Magnetization steps of spins 1/2 on an 11-site fragment of the simple cubic lattice

All 11 sites have spin s = 1/2. H = Σ J Sᵢ·Sⱼ over 12 bonds:
J = 1 on 1–2, 1–5, 2–6, 3–4, 3–10, 4–11, 5–6, 6–7, 6–8, 8–10, 9–10, 10–11
Bound the lowest energy E(S) of each total spin. With M the total Sᶻ, which M are provably the ground state's in H − hM?

Bounds on E(S) are rounded outwards (lower ones down, upper ones up), and the largest ε is rounded up. Gaps, steps and percentages come from the printed numbers.

The polarized state has E(11/2) = 12×0.25 = 3. A magnon Σ uᵢS⁻ᵢ lowers this by ε if εuᵢ = Σⱼ J sⱼ(uᵢ − uⱼ). Here Σⱼ J sⱼ is 1 on {1…5,8,11}, 2 on {6,10} and 0.5 on {7,9}, which leads to ε(ε − 1)²(ε⁴ − (9/2)ε³ + (23/4)ε² − 2ε + 1/8)(ε⁴ − (11/2)ε³ + (39/4)ε² − (13/2)ε + 11/8) = 0. The largest ε is the top root of ε⁴ − (11/2)ε³ + (39/4)ε² − (13/2)ε + 11/8, just under 2.7422. Magnons are bosons whose hard cores and SᶻSᶻ repulsion (J > 0) only raise the energy, so E(11/2 − k) ≥ 3 − 2.7422k, and ε is the saturation field.

For S = 5/2, split H − (48/37)M into solvable pieces, whose minima add up to a lower bound. S(A) sums the spins on the sites A, and a ⊗ b → c gives the sizes of two spins and of their sum. M′ is a piece's own M:
  (3/37) S₁·S₂ − (3/37)M′ is least at 1/2 ⊗ 1/2 → 0: (3/37)×(−3/4) − (3/37)×0 = −9/148; likewise S₁·S₅, S₃·S₄ and S₄·S₁₁
  (16/37) S₁·S(2,5) − (24/37)M′ is least at 1/2 ⊗ 1 → 1/2: (16/37)×(−1) − (24/37)×(1/2) = −28/37; likewise S₄·S(3,11)
  (2/37) S₆·S(2,7) − (3/37)M′ is least at 1/2 ⊗ 1 → 1/2: (2/37)×(−1) − (3/37)×(1/2) = −7/74; likewise S₆·S(5,7), S₁₀·S(3,9) and S₁₀·S(9,11)
  (16/37) S₆·S(7,8) − (24/37)M′ is least at 1/2 ⊗ 1 → 1/2: (16/37)×(−1) − (24/37)×(1/2) = −28/37; likewise S₁₀·S(8,9)
  (17/37) S₆·S(2,5,7,8) is least at 1/2 ⊗ 2 → 3/2: (17/37)×(−3/2) = −51/74; likewise S₁₀·S(3,8,9,11)
  (4/37) S₈·S(6,10) is least at 1/2 ⊗ 1 → 1/2: (4/37)×(−1) = −4/37
  (18/37) S(1,6)·S(2,5) − (18/37)M′ is least at 1 ⊗ 1 → 0: (18/37)×(−2) − (18/37)×0 = −36/37; likewise S(3,11)·S(4,10)
Bonds in several pieces get their full J: 18/37 + 16/37 + 3/37 = 1 on 1–2; 18/37 + 17/37 + 2/37 = 1 on 2–6; 17/37 + 16/37 + 2×2/37 = 1 on 6–7; 17/37 + 16/37 + 4/37 = 1 on 6–8 (and bonds equivalent by symmetry). The pieces' fields total 24/37 + 18/37 + 2×3/37 = 48/37 on 1…6, 10, 11; 24/37 + 2×3/37 = 30/37 on 7, 9; 2×24/37 = 48/37 on 8. The field missing on single spins costs at most 2×(18/37)×(1/2) = 18/37. The sum is −4×9/148 − 2×28/37 − 4×7/74 − 2×28/37 − 2×51/74 − 4/37 − 2×36/37 − 18/37 = −280/37, so at M = S, E(S) ≥ −280/37 + (48/37)S.

A moment bound minimizes ⟨H⟩ requiring only ⟨O†O⟩ ≥ 0 for spin polynomials O of a given degree (at degree 3, scalars and vectors on connected sites), and that S² acts as S(S+1) in the moments used. From degree 2 it also uses two facts about a sector's lowest state: ⟨[H, Sᵢ·Sⱼ×Sₖ]⟩ = 0, and ⟨[O, [H, O]]⟩ ≥ 0 for O = Σ c Sᵢ·Sⱼ. At S = 5/2 the sizes are 21 (<0.1 s), 277 (0.2 s) and 444 (0.4 s) moments. Certified bounds on E(S), with the pieces retuned for each S:
S | multiplets | magnons ≥ | pieces ≥ | degree 1 ≥ | degree 2 ≥ | degree 3 ≥ | trial ≤
9/2 | 10 | 0.257 | 0.142 | −5.907 | 0.257 | 0.257 | 0.258
7/2 | 44 | −2.485 | −2.630 | −7.531 | −2.232 | −2.227 | −2.224
5/2 | 110 | −5.227 | −4.325 | −8.689 | −3.649 | −3.587 | −3.562
3/2 | 165 | −7.969 | −5.000 | −8.746 | −4.829 | −4.825 | −4.823
1/2 | 132 | −10.711 | −5.000 | −8.289 | −4.662 | −4.650 | −4.648

Relative to the spectrum's width, about 3 + 4.823 = 7.823, the worst gaps to the trial energies are 78% for magnons (at S = 1/2), 9.8% for pieces (at S = 5/2), 79% for degree 1 (at S = 9/2), 1.1% for degree 2 (at S = 5/2) and 0.32% for degree 3 (at S = 5/2).

M = S is lowest wherever its trial energy − hS is below the lower bound − hS′ of every other spin S′. That proves these steps below saturation:
  M = 3/2 between h = 0 and −3.587 + 4.823 = 1.236
  M = 5/2 between h = −3.562 + 4.825 = 1.263 and −2.227 + 3.562 = 1.335
  M = 7/2 between h = −2.224 + 3.587 = 1.363 and 0.257 + 2.224 = 2.481
  M = 9/2 between h = 0.258 + 2.227 = 2.485 and 3 − 0.258 = 2.742
The widest of these, at 3/11 of the full M, spans 45% of the saturation field. With the upper and lower bounds swapped, the same test shows that S = 1/2 is never lowest at any h ≥ 0. The graph is bipartite, so Lieb–Mattis gives S = 3/2 at h = 0 without any numerics.